Relaxation rate of a birth–death process with stimulated and spontaneous emission

A count n = 0, 1, 2, … rises by one at rate b(n) = 0.25n(n − 1) + 2(n + 1) (pairwise autocatalysis + stimulated and spontaneous emission) and falls by one at rate d(n) = n + 0.5n(n − 1) (decay + pairwise competition). Bound the generator's gap Δ, with no cut-off on n.

Bounds are rounded outwards (lower ones down, upper ones up), and the constant B in Hardy's inequality is rounded up. Percentages come from the printed bounds.

For any observable f, the differences f(n+1) − f(n) decay under a tridiagonal matrix whose row n is −d(n), a(n) = b(n) + d(n+1), −b(n+1). Constants drop out, so its lowest level is Δ. A positive trial vector with successive ratios v(n) gives Chen's Barta-type bound Δ ≥ inf κ(n), κ = a(n) − d(n)/v(n−1) − b(n+1)v(n).
With v = 1, κ = 0.5n − 1, and runs −1, −0.5, 0, 0.5, 1, 1.5, …. Its least value is at n = 0, and gives no bound.

From π(n+1)/π(n) = b(n)/d(n+1), the equilibrium π runs 0.049, 0.098, 0.13, 0.14, 0.13, 0.12, 0.094, 0.072, 0.053, 0.038, 0.026, 0.018, 0.012, 0.0075, 0.0048, 0.0030, …, with median 4. Hardy's inequality gives Δ ≥ 1/(4B), where B is the largest product of a tail's probability and the resistance Σ1/(πb) between it and the median. From the unrounded π, the largest on each side are 0.04880 × 14.74 for n ≤ 0 and 0.2385 × 1.576 for n ≥ 7. So Δ ≥ 1/(4 × 0.72) ≥ 0.347.

To force κ ≥ x, take p(n) = b(n+1)v(n) from the pivots p(n) = a(n) − x − b(n)d(n)/p(n−1):
n | b | d | a | p at x = 1.13, rounded down | at 1.14, up
0 | 2 | 0 | 3 | 1.87 | 1.86
1 | 4 | 1 | 7 | 3.73 | 3.71
2 | 6.5 | 3 | 12.5 | 6.142 | 6.104
3 | 9.5 | 6 | 19.5 | 9.089 | 9.022
4 | 13 | 10 | 28 | 12.56 | 12.46
5 | 17 | 15 | 38 | 16.56 | 16.4
6 | 21.5 | 21 | 49.5 | 21.1 | 20.83
7 | 26.5 | 28 | 62.5 | 26.2 | 25.74
8 | 32 | 36 | 77 | 31.9 | 31.11
9 | 38 | 45 | 93 | 38.26 | 36.9
10 | 44.5 | 55 | 110.5 | 45.39 | 43.04
11 | 51.5 | 66 | 129.5 | 53.48 | 49.39
12 | 59 | 78 | 150 | 62.81 | 55.69
13 | 67 | 91 | 172 | 73.79 | 61.38
14 | 75.5 | 105 | 195.5 | 86.93 | 65.21
15 | 84.5 | 120 | 220.5 | – | 63.87
16 | 94 | 136 | 247 | – | 45.71
17 | 104 | 153 | 275 | – | −74.24
As p(14) ≥ b(15), continue with v = 1. Then κ(15 + j) − 1.13 ≥ 0.5j + 5.37 ≥ 0, so Δ ≥ 1.13. The pivot −74.24 shows that a finite block has a level at or below 1.14, so Δ ≤ 1.14.

The same two tests, with x optimized:
pivots kept | tail v | Δ ≥ | Δ ≤ | width over the best upper bound | seconds
4 | 1 | 0.0884 | 1.61 | 134% | 0.03
8 | 1 | 0.941 | 1.26 | 28% | 0.03
12 | 1 | 1.115 | 1.165 | 4.4% | 0.02
16 | 1 | 1.1344 | 1.1415 | 0.62% | 0.02
20 | 1 | 1.13630 | 1.13722 | 0.081% | 0.03
24 | 1 | 1.13649 | 1.13660 | 0.0097% | 0.03
28 | 1 | 1.13651 | 1.13653 | 0.0018% | 0.03

So 1.13651 ≤ Δ ≤ 1.13653, a width of 0.0018% of the upper bound. Hardy reaches 31% of that bound. The test function n has ⟨b⟩/Var n ≈ 17.9/9.76, about 1.61 times that bound (uncertified).